Density-matrix conditions for a seven-site cluster with seven bonds in the extended Hubbard model

The seven sites have one orbital each, and the seven bonds are 1–2–3–4–5, 6–7, 1–5 and 1–6. The Hamiltonian is H = −t Σ hᵢⱼ + U Σ nᵢ↑nᵢ↓ + V Σ (nᵢ − 1)(nⱼ − 1), where hᵢⱼ = Σσ (c†ᵢσ cⱼσ + h.c.) hops along a bond. Here t = 1, U = 6 and V = 2 on the bonds, so energies are in units of t.

We bound E₀, the lowest energy of this finite lattice model with seven electrons and any spin, by minimizing ⟨H⟩ under conditions that every two-electron density matrix obeys. The dual solutions are verified in interval arithmetic.

Bounds are rounded outwards (lower ones down, upper ones up, after a tiny safety margin that can shift even round values). Gaps, gains and their percentages come from the printed numbers.

The one-electron levels are −2.152, −1.268, −0.618, −0.421, 0.896, 1.618 and 1.945, so seven free electrons leave an open shell, with one in the orbital at −0.421. The best determinant found gives E₀ ≤ −2.839 and a Lanczos vector of spin 1/2 over 1225 determinants gives E₀ ≤ −3.707, a correlation energy of 0.868.

Averaged over spin rotations and the symmetry (2↔5, 3↔4), the one- and two-electron density matrices have 365 distinct entries, which fix ⟨H⟩ and are tied by ⟨Σnᵢ⟩ = 7 and ⟨c†c(Σnᵢ − 7)⟩ = 0. Condition D asks for ⟨A†A⟩ ≥ 0 for every combination A of products cc, which gives blocks of 28 singlet and 21 triplet pairs. Alone, it lets all 21 electron pairs take the ground state of two electrons with the one-body terms divided by 6, after the products of charges are expanded. That energy is at least −1.9917 for a singlet and −1.9796 for a triplet, so E₀ ≥ 14 + 21×(−1.9917) = −27.8257. This puts 3.79 electrons in one orbital.

Q does the same for c†c†, and G for c†c less a constant, with 49 charge and 49 spin operators. T1 and T2 ask for ⟨A†A + AA†⟩ ≥ 0 with A made of ccc or of c†cc, in which three-electron terms cancel; T2 has 343 spin-½ and 147 spin-3/2 operators. Symmetry splits the blocks further.

conditions | largest block | seconds | E₀ ≥ | gap/correlation energy
DQ | 18 | 0.1 | −14.001 | 1186%
DG | 29 | 0.2 | −4.194 | 56%
DQG | 29 | 0.2 | −4.154 | 51%
DQG + T1 | 60 | 0.6 | −3.900 | 22%
DQG + T2 terms within a bond | 32 | 0.3 | −4.154 | 51%
DQG + T2 terms on any two sites | 77 | 0.5 | −4.040 | 38%
DQG + T1 + T2 | 185 | 3.8 | −3.858 | 17%
DQG at Sᶻ = ½, without the spin average | 57 | 1.8 | −4.025 | 37%

The optima found violate the missing conditions by these lowest eigenvalues, for A with a unit vector of coefficients over distinct products of spin orbitals.

optimum | Q (singlet, triplet) | G (charge, spin) | T1 (spin ½, 3/2) | T2 (spin ½, 3/2)
D | −2.4, −2.4 | −8.3, −9.5 | −2.5, −2.5 | −9.5, −9.5
DQ | imposed | −1.4, −0.67 | −0.50, −0.31 | −1.4, −1.1
DG | −0.063, −0.0015 | imposed | −0.089, −0.035 | −0.11, −0.065
DQG | imposed | imposed | −0.061, −0.040 | −0.082, −0.074
DQG + T1 | imposed | imposed | imposed | −0.014, −0.024

A most violated T2 operator at the DQG optimum has 0.4%, 67.0% and 32.6% of its weight on one, two and three sites. Of the 0.296 that T1 and T2 gain together, T1 alone brings 86% and T2 within bonds 0%. Taking one block out of DQG lowers its unrounded bound by 9.847 for G's charge block, 0.264 for G's spin block, 0.040 for Q's singlets, 0.036 for D's singlets and 0.002 for D's triplets, and by under 0.001 for Q's triplets. Some of the uncertified optimal moments compare with the symmetry-averaged trial state's as follows.

moment | DQ | DQG | all five | trial state
⟨n₁⟩ | 1.000 | 1.000 | 0.996 | 0.975
⟨n₂⟩ | 1.000 | 1.002 | 1.006 | 1.022
⟨n₃⟩ | 1.000 | 1.005 | 0.999 | 0.995
⟨n₆⟩ | 1.000 | 0.993 | 0.998 | 0.997
⟨n₇⟩ | 1.000 | 0.992 | 0.998 | 0.994
⟨n₁↑n₁↓⟩ | 0.000 | 0.104 | 0.109 | 0.089
⟨n₂↑n₂↓⟩ | 0.000 | 0.084 | 0.091 | 0.109
⟨n₃↑n₃↓⟩ | 0.000 | 0.086 | 0.088 | 0.087
⟨n₆↑n₆↓⟩ | 0.000 | 0.088 | 0.097 | 0.098
⟨n₇↑n₇↓⟩ | 0.000 | 0.062 | 0.065 | 0.060
⟨h₁₂⟩ | 0.000 | 0.831 | 0.791 | 0.635
⟨h₁₆⟩ | 0.000 | 0.776 | 0.778 | 0.834
⟨h₂₃⟩ | 0.000 | 0.975 | 0.992 | 1.261
⟨h₃₄⟩ | 0.000 | 0.862 | 0.810 | 0.485
⟨h₆₇⟩ | 0.000 | 1.213 | 1.205 | 1.158
⟨S₁·S₂⟩ | 0.000 | −0.287 | −0.241 | −0.144
⟨S₁·S₆⟩ | 0.000 | −0.253 | −0.238 | −0.266
⟨S₂·S₃⟩ | 0.000 | −0.368 | −0.358 | −0.505
⟨S₃·S₄⟩ | 0.000 | −0.309 | −0.255 | −0.063
natural occupation 3 | 1.000 | 1.402 | 1.408 | 1.649
natural occupation 4 | 1.000 | 1.256 | 1.216 | 1.036
natural occupation 5 | 1.000 | 0.343 | 0.381 | 0.349

As the electron number N varies, the first three rungs give these lower bounds.

N | best determinant | trial spin | E₀ ≤ | DQ | DG | DQG | last gap/correlation energy
3 | −1.635 | 1/2 | −2.150 | −3.014 | −2.244 | −2.236 | 17%
4 | −3.966 | 0 | −4.574 | −6.995 | −4.786 | −4.778 | 34%
5 | −4.679 | 1/2 | −5.319 | −10.079 | −5.998 | −5.952 | 99%
6 | −4.203 | 1 | −5.025 | −12.460 | −5.885 | −5.833 | 98%
7 | −2.839 | 1/2 | −3.707 | −14.001 | −4.194 | −4.154 | 51%
8 | 1.560 | 0 | 0.297 | −6.463 | −0.573 | −0.182 | 38%
9 | 7.076 | 1/2 | 6.121 | 1.864 | 4.756 | 5.699 | 44%